Bounds from closed walks for the Hubbard model on a chain with four-rings and four sites per cell at n = 1

Spin-½ electrons move on an infinite one-dimensional lattice with sites A, B, C and D in each cell. Each cell's bonds, with the far end's cell offset in brackets, are of five types:
  α: A–B, with t = 1
  β: A–D, B–C(1), with t = 1
  γ: B–C, A–D(1), with t = 1
  δ: D–C(1), with t = 1
  ζ: C–D, with t = 1.5
Coordination numbers are 3 for A and B, and 4 for C and D.

  H = −Σ_bonds t T_ij + Σ_sites U d_i,

with T_ij = Σ_σ (c†_iσ c_jσ + h.c.), n_i = n_i↑ + n_i↓ and d_i = n_i↑ n_i↓. Here U = 10. There is n = 1 electron per site, and e is the ground-state energy per site. What do closed walks prove about e and ⟨d⟩?

Bounds are rounded outwards (lower ones down, upper ones up). Gaps come from the printed bounds, as does the percentage after “at least”, which is rounded down.

The Langer–Mattis bound. The lattice is bipartite, with A and C on one side and B and D on the other, so averaging over particle–hole conjugation makes every ⟨n_iσ⟩ = ½. Then b_iσ = (2n_i,−σ − 1)c_iσ has {b, b†} = 1 and ⟨{c, b†}⟩ = 0, so c and b obey Pauli's principle as two orbitals would. Since d = (c†b + b†c)/4 + n_σ/2, H is quadratic in them apart from U/4 per site, and a level ε of the hopping matrix gives the block [[ε, 1.25], [1.25, 0]] for each spin. Filling the negative levels gives
  e ≥ 2.5 − avg √(ε² + 6.25),
where avg is the mean over that matrix's spectrum. The Fermi sea in a staggered magnetic field ±Δ has ⟨d_i⟩ = ¼ − m_i², m_i being its staggered shift of ⟨n_i↑⟩. With |U|m² ≥ 2Δm − Δ²/|U|,
  e ≤ 2.5 + Δ²/10 − avg √(ε² + Δ²).

At wave number k the levels solve ε⁴ − (8.25 + 7 cos k)ε² + 1.25 + cos k = 0. Let w count the walks of j steps to each site, weighted by the product of their t. Then Σw², averaged over the start, is M_2j = avg ε^2j.
  From A (and likewise B), by j:
    1: 1 on B, D, D(1). Σw² = 3.
    2: 3.5 on C(1); 3 on A; 2.5 on C; 1 on A(−1), A(1), C(2). Σw² = 30.5.
    3: 11.25 on D; 10.25 on D(1); 9 on B; 5.5 on B(1); 3.5 on B(−1), D(−1); 2.5 on D(2); 1 on B(2). Σw² = 374.625.
    4: 41.125 on C(1); 32.875 on C; 30.5 on A; 20.5 on C(2); 18.25 on A(−1), A(1); 8.75 on C(−1); 3.5 on A(−2), A(2), C(3). Σw² ≈ 4902.0.
  From C (and likewise D), by j:
    1: 1.5 on D; 1 on B(−1), D(−1), B. Σw² = 5.25.
    2: 5.25 on C; 3.5 on A(−1); 2.5 on C(−1), A, C(1); 1 on A(−2). Σw² = 59.5625.
    3: 16.375 on D; 13.5 on D(−1); 11.25 on B(−1); 10.25 on B; 6.25 on D(1); 3.5 on B(−2), D(−2); 2.5 on B(1). Σw² ≈ 751.83.
    4: 59.5625 on C; 41.125 on A(−1); 38.5 on C(−1), C(1); 32.875 on A; 20.5 on A(−2); 8.75 on C(−2), A(1), C(2); 3.5 on A(−3). Σw² ≈ 9946.4.
Carried on to j = 6, this gives M_2 = (2 × 3 + 2 × 5.25)/4 = 4.125, M_4 = (2 × 30.5 + 2 × 59.5625)/4 = 45.03125, M_6 = 72093/128, M_8 ≈ 7424.2, M_10 ≈ 100770 and M_12 ≈ 1393800. Numbers marked ≈ are rounded from exact fractions, which the later steps use.

In x = ε², the square root has negative even derivatives and positive odd ones. So Gauss's quadrature overestimates its mean, and Radau's, with an extra node at x = 0, underestimates it.
  One Gauss node, at M_2: e ≥ 2.5 − √(4.125 + 6.25) ≥ −0.7211.
  One Radau node, at M_4/M_2 = 131/12 with weight M_2²/M_4 = 99/262, and Δ = 4.7: 2.5 + 2.209 − (163/262) × 4.7 − (99/262)√(131/12 + 22.09) gives e ≤ −0.3859.
More nodes are zeros of the orthogonal polynomials P_(j+1) = εP_j − a_j P_(j−1), with a_j = 4.125, 163/24, 13754/5379, ≈4.3336, ≈3.7145, ≈3.5275. An equation with ≈ has rounded coefficients, and the nodes solve the exact one. Each sum is of weight × square root, and its bound is certified from unrounded values.
  Gauss, to M_6: 7172x² − 96633x + 75647 = 0 at 0.83452 and 12.63913; 0.72125 × 2.66168 + 0.27875 × 4.34616 ≈ 3.13123, so e ≥ −0.6313.
  Radau, to M_8, Δ = 4.6: x² − 17.807x + 57.857 ≈ 0 at 4.27564 and 13.53165; 0.50872 × 4.60000 + 0.27256 × 5.04338 + 0.21872 × 5.88996 ≈ 5.00299, so e ≤ −0.3869.
  Gauss, to M_10: x³ − 21.522x² + 107.9x − 39.179 ≈ 0 at 0.39339, 7.09870 and 14.02970; 0.62852 × 2.57748 + 0.19247 × 3.65359 + 0.17901 × 4.50330 ≈ 3.12934, so e ≥ −0.6294.
  Radau, to M_12, Δ = 4.6: x³ − 25.049x² + 170.72x − 243.27 ≈ 0 at 1.92877, 8.81902 and 14.30148; 0.42679 × 4.60000 + 0.25754 × 4.80508 + 0.16166 × 5.47531 + 0.15401 × 5.95495 ≈ 5.00299, so e ≤ −0.3869.
Walks of 16, 24 or 32 steps give −0.6293 ≤ e ≤ −0.3869, in <0.1 s. By Radau's rule the lower formula is at most −0.6292.

Anderson's bound instead spreads one cell of H − μN over equivalent terms of an operator h on the sites A0 B0 C0 D0 C1 D1, numbered from 1, and takes its lowest level over all particle numbers. Sites are named by position, so B1 is site B of cell 1. The best weights, at μ = 5, round to
  h = −T_12 − 2(T_14 + T_25)/2 − 2(T_16 + T_23)/2 − T_45 − 1.5(T_34 + T_56)/2 + 20(d_1 + d_2)/2 + 6.58(d_3 + d_6)/2 + 13.42(d_4 + d_5)/2 − 10(n_1 + n_2)/2 − 3.29(n_3 + n_6)/2 − 6.71(n_4 + n_5)/2.
With 0, 1, 2, … electrons the lowest levels are about 0.00, −6.77, −12.50, −16.03, −18.95, −20.77, −22.343, −20.77, −18.95, −16.03, −12.50, −6.77, 0.00. The proved minimum gives e ≥ [−22.3429 + 5 × 4]/4 ≥ −0.5858.
Below, U varies, and the best bounds' gap is relative to |upper bound|.
U | Langer–Mattis | cluster | upper bound | gap
2.5 | −1.1258 | −1.1757 | −0.9723 | 16%
5 | −0.9002 | −0.9007 | −0.6684 | 35%
10 | −0.6293 | −0.5858 | −0.3869 | 51%
20 | −0.3761 | −0.3285 | −0.2028 | 62%
40 | −0.2010 | −0.1706 | −0.1026 | 66%
The cluster is better at U = 10, 20 and 40. At large U the two formulas tend to −8.25/|U| and −4.125/|U|.

At U = 10, a matrix-product state of bond dimension 100 improves the upper bound to −0.4552, so at least 28% of the gap between the two 32-step bounds lies on the upper side. Thus −0.5858 ≤ e ≤ −0.4552. The lower bound comes from the cluster, as worked above. Since e is concave in U with slope ⟨d⟩, the chord to U = 20 gives ⟨d⟩ ≥ (−0.3285 + 0.4552)/10 ≥ 0.012, and that to U = 5 gives ⟨d⟩ ≤ (−0.4552 + 0.9002)/5 ≤ 0.089. Uncertified, the lower formula's slope is 0.040, and the best trial state has 0.036.